Temple's inequality by Wick ordering in two dimensions

(a) A particle in two dimensions has H = −∇² + V with V = x⁴/4 + x²y² + y⁴/5 + 4x² + 4y² (ħ²/2m = 1). E₀ is its lowest energy. Enclose E₀ from the mean and variance of H in a Gaussian.
(b) As in (a), with V = x⁴ + x²y² + y⁴/5 + 4x² + 4y².
(c) As in (a), with V = 2x⁴ + x²y² + y⁴/5 + 4x² + 4y².

Bounds are rounded outwards (lower ones down, upper ones up), and energy variances are rounded up. Gaps and percentages come from the rounded numbers as printed.

(a) The ground state is unchanged by every reversal of coordinates that keeps V; let E₁ be the next such level. With V₀ = 4x² + 4y²,
  V − V₀ = x⁴/4 + y⁴/5 + x²y²
V₀'s first such excited state is the one that grows as x² times its Gaussian, at 2 + 2 + 4 + 4 = 12, so E₁ ≥ 12 = ρ. If E₁ ≥ ρ, then (H − E₀)(H − ρ) ≥ 0, so a state of mean energy η < ρ and variance σ² gives Temple's bounds η − σ²/(ρ − η) ≤ E₀ ≤ η.

If a Gaussian φ² gives x the variance α, the Wick powers :x²: = x² − α, :x³: = x³ − 3αx and :x⁴: = x⁴ − 6αx² + 3α² are orthogonal, with ⟨(:xⁿ:)²⟩ = n!αⁿ. Mixed powers are their products. In them, the constant term of Hφ/φ is η and the rest gives σ².

Take φ = e^(−x² − y²), with variances (1/4, 1/4). Then
  Hφ/φ = x⁴/4 + x²y² + y⁴/5 + 4
    = (1/4):x⁴: + :x²y²: + (1/5):y⁴: + (5/8):x²: + (11/20):y²: + 1327/320
  σ² = (1/4)²(3/32) + (1/64) + (1/5)²(3/32) + (5/8)²(1/8) + (11/20)²(1/8) ≤ 0.112
with 44% of that from :x²:. So η = 1327/320 and E₀ ≥ 1327/320 − 0.112/(12 − 1327/320) > 4.13261.

Take φ = e^(−17x²/16 − 17y²/16), with variances (4/17, 4/17). Then
  Hφ/φ = x⁴/4 + x²y² + y⁴/5 − 33x²/64 − 33y²/64 + 17/4
    = (1/4):x⁴: + :x²y²: + (1/5):y⁴: + (79/1088):x²: + (11/5440):y²: + 47829/11560
  σ² = (1/4)²(6144/83521) + (1024/83521) + (1/5)²(6144/83521) + (79/1088)²(32/289) + (11/5440)²(32/289) ≤ 0.0204
with 60% of that from :x²y²:. So η = 47829/11560 and E₀ ≥ 47829/11560 − 0.0204/(12 − 47829/11560) > 4.13486.

So 4.13486 ≤ E₀ ≤ 4.13746, a gap of 0.063% of the zero-point energy. Numerically (uncertified) E₀ ≈ 4.136331. On the same scale the lower bounds 4.13261 and 4.13486 miss it by 0.090% and 0.036%, and the upper bounds 4.14688 and 4.13746 by 0.26% and 0.027%.

(b) With V₀ = 4x² + 4y²,
  V − V₀ = x⁴ + y⁴/5 + x²y²
V₀'s first such excited state is the one that grows as x² times its Gaussian, at 2 + 2 + 4 + 4 = 12, so E₁ ≥ 12 = ρ.

Take φ = e^(−5x²/4 − y²), with variances (1/5, 1/4). Then
  Hφ/φ = x⁴ + x²y² + y⁴/5 − 9x²/4 + 9/2
    = :x⁴: + :x²y²: + (1/5):y⁴: − (4/5):x²: + (1/2):y²: + 1703/400
  σ² = (24/625) + (1/100) + (1/5)²(3/32) + (4/5)²(2/25) + (1/2)²(1/8) ≤ 0.135
with 38% of that from :x²:. So η = 1703/400 and E₀ ≥ 1703/400 − 0.135/(12 − 1703/400) > 4.2400.

Take φ = e^(−7x²/6 − 13y²/12), with variances (3/14, 3/13). Then
  Hφ/φ = x⁴ + x²y² + y⁴/5 − 13x²/9 − 25y²/36 + 9/2
    = :x⁴: + :x²y²: + (1/5):y⁴: + (59/819):x²: − (3329/16380):y²: + 351891/82810
  σ² = (243/4802) + (81/8281) + (1/5)²(1944/28561) + (59/819)²(9/98) + (3329/16380)²(18/169) ≤ 0.068
with 74% of that from :x⁴:. So η = 351891/82810 and E₀ ≥ 351891/82810 − 0.068/(12 − 351891/82810) > 4.2406.

So 4.2406 ≤ E₀ ≤ 4.2494, a gap of 0.21% of the zero-point energy. Numerically (uncertified) E₀ ≈ 4.24586. On the same scale the lower bounds 4.2400 and 4.2406 miss it by 0.14% and 0.12%, and the upper bounds 4.2575 and 4.2494 by 0.27% and 0.083%.

(c) With V₀ = 4x² + 4y²,
  V − V₀ = 2(x² + y²/4)² + 3y⁴/40
V₀'s first such excited state is the one that grows as x² times its Gaussian, at 2 + 2 + 4 + 4 = 12, so E₁ ≥ 12 = ρ.

Take φ = e^(−3x²/2 − y²), with variances (1/6, 1/4). Then
  Hφ/φ = 2x⁴ + x²y² + y⁴/5 − 5x² + 5
    = 2:x⁴: + :x²y²: + (1/5):y⁴: − (11/4):x²: + (7/15):y²: + 353/80
  σ² = 2²(1/54) + (1/144) + (1/5)²(3/32) + (11/4)²(1/18) + (7/15)²(1/8) ≤ 0.533
with 79% of that from :x²:. So η = 353/80 and E₀ ≥ 353/80 − 0.533/(12 − 353/80) > 4.342.

So 4.342 ≤ E₀ ≤ 4.413, a gap of 1.6% of the zero-point energy. Numerically (uncertified) E₀ ≈ 4.3668. On the same scale the lower bound misses it by 0.57%, and the upper by 1.1%.